Keeping one direction of a positive remainder for a three-term power-law potential in four dimensions

(a) A particle in four dimensions has H = −∇² + V with V = 2r³ + r²/2 + 8/r² (ħ²/2m = 1). E₀ is its lowest energy. Compare V with a solvable potential, then improve that bound by the Cauchy–Schwarz inequality.
(b) As in (a), with V = 2r³ + 2r² + 8/r².

Bounds are rounded outwards (lower ones down, upper ones up). Percentages come from the rounded numbers as printed.

(a) The ground state has no node, so work among radial states. Here ∇²ψ = ψ″ + 3ψ′/r, with weight r³.

With the Kratzer potential V₀ = 8/r² − 21/r, H₀ has levels eₙ = −441/(2n + 7)². It has φ = r² e^(−3r) at energy e₀ = −9 and a gap Δ = 32/9 above it. The remainder P = V − V₀ − 21 is nonnegative,
  r(V − V₀ − 21) = 2r⁴ + r³/2 − 21r + 21 = (r − 4/3)²(2r² + 35r/6 + 189/16) + 3r²/16 + 7r/54 ≥ 0
and dropping it gives E₀ ≥ −9 + 21 = 12.

Keep instead P ≥ |Pφ⟩⟨Pφ|/⟨P⟩ and H₀ ≥ e₀ + Δ(1 − |φ⟩⟨φ|). Their sum exceeds e₀ by at least the lower eigenvalue δ of a 2 × 2 matrix on the span of φ and Pφ, with trace Δ + ⟨P²⟩/⟨P⟩ and determinant Δ⟨P⟩. Averaging over the normalized φ², ⟨rⁿ⁺¹⟩/⟨rⁿ⟩ = (n + 8)/6, so ⟨1/r²⟩ = 6/7, ⟨1/r⟩ = 6/7, ⟨r⟩ = 4/3, ⟨r²⟩ = 2, ⟨r³⟩ = 10/3, ⟨r⁴⟩ = 55/9, ⟨r⁵⟩ = 110/9 and ⟨r⁶⟩ = 715/27. Then
  ⟨P⟩ = ⟨2r³ + r²/2 − 21 + 21/r⟩ = 20/3 + 1 − 21 + 18 = 14/3
  ⟨P²⟩ = ⟨4r⁶ + 2r⁵ + r⁴/4 − 84r³ + 63r² + 21r + 441 − 882/r + 441/r²⟩ = 2860/27 + 220/9 + 55/36 − 280 + 126 + 28 + 441 − 756 + 378 = 7441/108
  trace = 32/9 + (7441/108)/(14/3) = 1319/72 and determinant = 448/27
so E₀ ≥ 12 + δ = 12 + 1319/144 − √((1319/144)² − 448/27) > 12.95. From above, φ itself gives E₀ ≤ 12 + 14/3 = 50/3 < 16.67.

The state ψ = r² e^(−a²r²/2) has ⟨rⁿ⁺²⟩/⟨rⁿ⟩ = (n + 8)/(2a²) and ⟨r⟩ = 35√π/(32a), and kinetic energy 4a²/3. So ⟨H⟩ = 4a²/3 + 315√π/(32a³) + 2/a² + 8a²/3, which has a minimum near a = 1.49, and a = 3/2 gives E₀ ≤ 3 + 35√π/12 + 8/9 + 6 = 89/9 + 35√π/12 < 15.06.

So 12.95 ≤ E₀ ≤ 15.06, a gap of 40% of the zero-point energy (5.31). Numerically (uncertified) E₀ ≈ 15.036. On the same scale the lower bounds 12.00 and 12.95 miss it by 57% and 39%, and the upper bounds 16.67 and 15.06 by 31% and 0.45%. The projection recovers 31% of what dropping P lost. Temple's inequality can't use this φ and this gap, because ⟨P⟩ ≥ Δ.

(b) With the Kratzer potential V₀ = 8/r² − 21/r, H₀ has levels eₙ = −441/(2n + 7)². It has φ = r² e^(−3r) at energy e₀ = −9 and a gap Δ = 32/9 above it. The remainder P = V − V₀ − 119/5 is nonnegative,
  r(V − V₀ − 119/5) = 2r⁴ + 2r³ − 119r/5 + 21 = r(r − 6/5)²(2r + 34/5) + (336/25)(r − 5/4)² + r/125 ≥ 0
and dropping it gives E₀ ≥ −9 + 119/5 = 74/5.

Averaging over the normalized φ², ⟨rⁿ⁺¹⟩/⟨rⁿ⟩ = (n + 8)/6, so ⟨1/r²⟩ = 6/7, ⟨1/r⟩ = 6/7, ⟨r⟩ = 4/3, ⟨r²⟩ = 2, ⟨r³⟩ = 10/3, ⟨r⁴⟩ = 55/9, ⟨r⁵⟩ = 110/9 and ⟨r⁶⟩ = 715/27. Then
  ⟨P⟩ = ⟨2r³ + 2r² − 119/5 + 21/r⟩ = 20/3 + 4 − 119/5 + 18 = 73/15
  ⟨P²⟩ = ⟨4r⁶ + 8r⁵ + 4r⁴ − 476r³/5 − 56r²/5 + 84r + 14161/25 − 4998/(5r) + 441/r²⟩ = 2860/27 + 880/9 + 220/9 − 952/3 − 112/5 + 112 + 14161/25 − 4284/5 + 378 = 59437/675
  trace = 32/9 + (59437/675)/(73/15) = 71117/3285 and determinant = 2336/135
so E₀ ≥ 74/5 + δ = 74/5 + 71117/6570 − √((71117/6570)² − 2336/135) > 15.63. From above, φ itself gives E₀ ≤ 74/5 + 73/15 = 59/3 < 19.67.

The state ψ = r² e^(−a²r²/2) has ⟨rⁿ⁺²⟩/⟨rⁿ⟩ = (n + 8)/(2a²) and ⟨r⟩ = 35√π/(32a), and kinetic energy 4a²/3. So ⟨H⟩ = 4a²/3 + 315√π/(32a³) + 8/a² + 8a²/3, which has a minimum near a = 1.58, and a = 3/2 gives E₀ ≤ 3 + 35√π/12 + 32/9 + 6 = 113/9 + 35√π/12 < 17.73.

So 15.63 ≤ E₀ ≤ 17.73, a gap of 36% of the zero-point energy (5.91). Numerically (uncertified) E₀ ≈ 17.600. On the same scale the lower bounds 14.80 and 15.63 miss it by 47% and 33%, and the upper bounds 19.67 and 17.73 by 35% and 2.2%. The projection recovers 30% of what dropping P lost. Temple's inequality can't use this φ and this gap, because ⟨P⟩ ≥ Δ.